Anticommutation bounds for the Kitaev model in a field on a trivalent cage of 2 triangles, 3 quadrilaterals, 2 pentagons, 1 hexagon and 2 heptagons

With Pauli matrices X, Y, Z on 16 sites, H is the sum of
XᵢXⱼ on i–j = 1–2, 3–4, 5–6, 7–8, 9–10, 11–12, 13–16, 14–15
YᵢYⱼ on i–j = 1–3, 2–7, 4–5, 6–14, 8–9, 10–11, 12–13, 15–16
ZᵢZⱼ on i–j = 1–9, 2–3, 4–10, 5–15, 6–7, 8–11, 12–16, 13–14
−2Zᵢ on every site
Bound its lowest eigenvalue E₀.

Bounds, including those on the stars' eigenvalues, are rounded outwards (lower ones down, upper ones up). Percentages come from the printed bounds.

The 40 terms alone give E₀ ≥ −24×1 − 16×2 = −56. If strings P anticommute in pairs, (Σ cP)² = Σ c². Split H into such groups, and add up their minima:
  X₁X₂ + Y₁Y₃ − 2Z₁ ≥ −√6
  X₃X₄ + Y₄Y₅ − 2Z₄ ≥ −√6
  X₅X₆ + Y₆Y₁₄ − 2Z₆ ≥ −√6
  X₇X₈ + Y₂Y₇ − 2Z₇ ≥ −√6
  X₉X₁₀ + Y₈Y₉ − 2Z₉ ≥ −√6
  X₁₁X₁₂ + Y₁₀Y₁₁ − 2Z₁₁ ≥ −√6
  X₁₃X₁₆ + Y₁₂Y₁₃ − 2Z₁₃ ≥ −√6
  X₁₄X₁₅ + Y₁₅Y₁₆ − 2Z₁₅ ≥ −√6
  the 16 terms left, one by one, ≥ −24
So E₀ ≥ −8×√6 − 8×1 − 8×2 ≥ −43.596.

Halving some terms between two groups does better:
  0.5X₁X₂ + 0.5Y₁Y₃ − 2Z₁ ≥ −√4.5
  0.5X₁X₂ + 0.5Y₂Y₇ − 2Z₂ ≥ −√4.5
  0.5X₃X₄ + 0.5Y₁Y₃ − 2Z₃ ≥ −√4.5
  0.5X₃X₄ + 0.5Y₄Y₅ − 2Z₄ ≥ −√4.5
  0.5X₅X₆ + 0.5Y₄Y₅ − 2Z₅ ≥ −√4.5
  0.5X₅X₆ + 0.5Y₆Y₁₄ − 2Z₆ ≥ −√4.5
  0.5X₇X₈ + 0.5Y₂Y₇ − 2Z₇ ≥ −√4.5
  0.5X₇X₈ + 0.5Y₈Y₉ − 2Z₈ ≥ −√4.5
  0.5X₉X₁₀ + 0.5Y₈Y₉ − 2Z₉ ≥ −√4.5
  0.5X₉X₁₀ + 0.5Y₁₀Y₁₁ − 2Z₁₀ ≥ −√4.5
  0.5X₁₁X₁₂ + 0.5Y₁₀Y₁₁ − 2Z₁₁ ≥ −√4.5
  0.5X₁₁X₁₂ + 0.5Y₁₂Y₁₃ − 2Z₁₂ ≥ −√4.5
  0.5X₁₃X₁₆ + 0.5Y₁₂Y₁₃ − 2Z₁₃ ≥ −√4.5
  0.5X₁₃X₁₆ + 0.5Y₁₅Y₁₆ − 2Z₁₆ ≥ −√4.5
  0.5X₁₄X₁₅ + 0.5Y₆Y₁₄ − 2Z₁₄ ≥ −√4.5
  0.5X₁₄X₁₅ + 0.5Y₁₅Y₁₆ − 2Z₁₅ ≥ −√4.5
  the 8 terms left, one by one, ≥ −8
So E₀ ≥ −16×√4.5 − 8×1 ≥ −41.942.

Or split H into stars, each with the field on a site and half of each of its bonds. Their lowest eigenvalues are at least −2.599 for {1…16}, so E₀ ≥ −41.584.

From above, take a stabilizer state with Z₁ = Z₂ = Z₃ = Z₄ = Z₅ = Z₆ = Z₇ = Z₈ = Z₉ = Z₁₀ = Z₁₁ = Z₁₂ = Z₁₃ = Z₁₄ = Z₁₅ = Z₁₆ = +1. Then Z₁Z₉ = Z₁·Z₉ = +1 (frustrated), Z₂Z₃ = Z₂·Z₃ = +1 (frustrated), Z₄Z₁₀ = Z₄·Z₁₀ = +1 (frustrated), Z₅Z₁₅ = Z₅·Z₁₅ = +1 (frustrated), Z₆Z₇ = Z₆·Z₇ = +1 (frustrated), Z₈Z₁₁ = Z₈·Z₁₁ = +1 (frustrated), Z₁₂Z₁₆ = Z₁₂·Z₁₆ = +1 (frustrated) and Z₁₃Z₁₄ = Z₁₃·Z₁₄ = +1 (frustrated). The other 16 terms average 0, as each anticommutes with one of these (X₁X₂ with Z₁, X₃X₄ with Z₃, X₅X₆ with Z₅, X₇X₈ with Z₇, X₉X₁₀ with Z₉, X₁₁X₁₂ with Z₁₁, X₁₃X₁₆ with Z₁₃, X₁₄X₁₅ with Z₁₄, …). So E₀ ≤ −16×2 + 8×1 = −24.

A Lanczos vector on 65,536 states certifies E₀ ≤ −27.32024. Relative to that upper bound, the groups are 54% off, the stars 52% and the stabilizer state 12%. A moment bound minimizes ⟨H⟩ requiring only ⟨O†O⟩ ≥ 0, for O in the span of 1 and:
  the 48 single Paulis (376 moments after symmetry): E₀ ≥ −31.201, 14% off
  the 40 terms, knowing only which anticommute (Lovász): E₀ ≥ −41.570, 52% off
  the terms, with their true products (716 moments, 0.2 s): E₀ ≥ −27.565, 0.90% off

Uncertified means of each type of term:
term | Lovász | last relaxation | a ground state
XX | −0.192 | −0.399 | −0.358
YY | −0.192 | −0.399 | −0.358
ZZ | −0.962 | 0.648 | 0.722
Z | 0.962 | 0.824 | 0.855